An electron in a layer with an electric field and a Neumann wall: Temple and Lehmann bounds

In effective atomic units, H = −½ d²/dz² + 5z acts in the 1D continuum region 0 < z < 1, with ∂ψ/∂z = 0 at z = 0 and ψ = 0 at z = 1. The electric force is 5, towards the left wall. Enclose E, the lowest level.

Bounds, including intermediate ones, are rounded outwards (lower ones down, upper ones up). Gaps and percentages come from the printed numbers.

If E < ρ ≤ E₂, the second level, then (H − E)(H − ρ) ≥ 0. That gives Temple's E ≥ ⟨H⟩ − variance/(ρ − ⟨H⟩) whenever ⟨H⟩ < ρ. Since 5z ≥ 0, and the second level without it is at least 11.1, E₂ ≥ 11.10. Rounding down, take ρ = 11.

Put z = x and write ψ = f(x). On 0 < x < 1,
  Hf = [−f″ + 10x f]/2.
The measure is dx, and f needs f′(0) = 0 and f(1) = 0. The first three basis functions are
  f₁ = 1 − x²,  Hf₁ = 1 + 5x − 5x³
  f₂ = x² − x³,  Hf₂ = −1 + 3x + 5x³ − 5x⁴
  f₃ = x³ − x⁴,  Hf₃ = −3x + 6x² + 5x⁴ − 5x⁵
i, j | ⟨fᵢ, fⱼ⟩ | ⟨fᵢ, Hfⱼ⟩ | ⟨Hfᵢ, Hfⱼ⟩
1, 1 | 8/15 | 3/2 | 227/42
1, 2 | 1/20 | 3/14 | 317/168
2, 2 | 1/105 | 27/280 | 403/252
1, 3 | 11/420 | 107/840 | 713/504
2, 3 | 1/168 | 22/315 | 743/504
3, 3 | 1/252 | 143/2520 | 11141/6930

Alone, f₁ has ⟨H⟩ = 45/16 ≈ 2.8125 and variance 2.224. Subtracting 2.224/8.188 ≈ 0.2716 gives E ≥ 2.540.
The 2×2 secular equation 455ε² − 7812ε + 17415 = 0 has roots 2.6331 and 14.537 (rounded up), so E ≤ 2.6331. Lehmann's vector, which maximizes the Temple bound, is near
  f = 3f₁ − 2f₂ = 3 − 5x² + 2x³,
  Hf = 5 + 9x − 25x³ + 10x⁴,
with ⟨H⟩ = 1188/445 ≈ 2.66966 and variance 0.5171. Subtracting 0.5171/8.330 ≈ 0.06208 gives E ≥ 2.6075.
The 3×3 secular equation 2112ε³ − 114072ε² + 1369508ε − 2846619 = 0 has roots 2.6244, 13.587 and 37.801 (rounded up), so E ≤ 2.6244. Lehmann's vector is near
  f = 12f₁ − 21f₂ + 10f₃ = 12 − 33x² + 31x³ − 10x⁴,
  Hf = 33 − 33x + 60x² − 165x³ + 155x⁴ − 50x⁵,
with ⟨H⟩ = 396743/151156 ≈ 2.624725 and variance 0.007117. Subtracting 0.007117/8.375 ≈ 0.000850 gives E ≥ 2.623875.

More polynomials close the gap, which is given relative to Δ = E₂ − E ≈ 10.9:
functions | Ritz upper | Temple with Ritz's vector | Lehmann lower | gap/Δ | seconds
1 | 2.82 | 2.54 | 2.54 | 0.026 | 0.001
2 | 2.634 | 2.578 | 2.608 | 0.0024 | 0.003
3 | 2.62437 | 2.62383 | 2.62391 | 4.2e-5 | 0.004
4 | 2.62433 | 2.62409 | 2.62416 | 1.6e-5 | 0.005
6 | 2.624312795 | 2.624312764 | 2.624312772 | 2.1e-9 | 0.008

The lower bound that each floor gives, with three functions (the last is min Hψ/ψ for a polynomial with one node):
floor | ρ | Lehmann
potential's minimum | 11.1 | 2.623922
local energy | 13.5 | 2.624274
At ρ = 11, raising the lower bound from 2.62391 to 2.624312772 closes 88% of the 3-function gap.

The lowest level of H + gz is concave in g, with slope ⟨z⟩. Local-energy bounds put it above 2.650334 at g = 0.1, above 2.598226 at g = −0.1 and below 2.624313 at g = 0. The two chords give 0.26021 ≤ ⟨z⟩ ≤ 0.26087.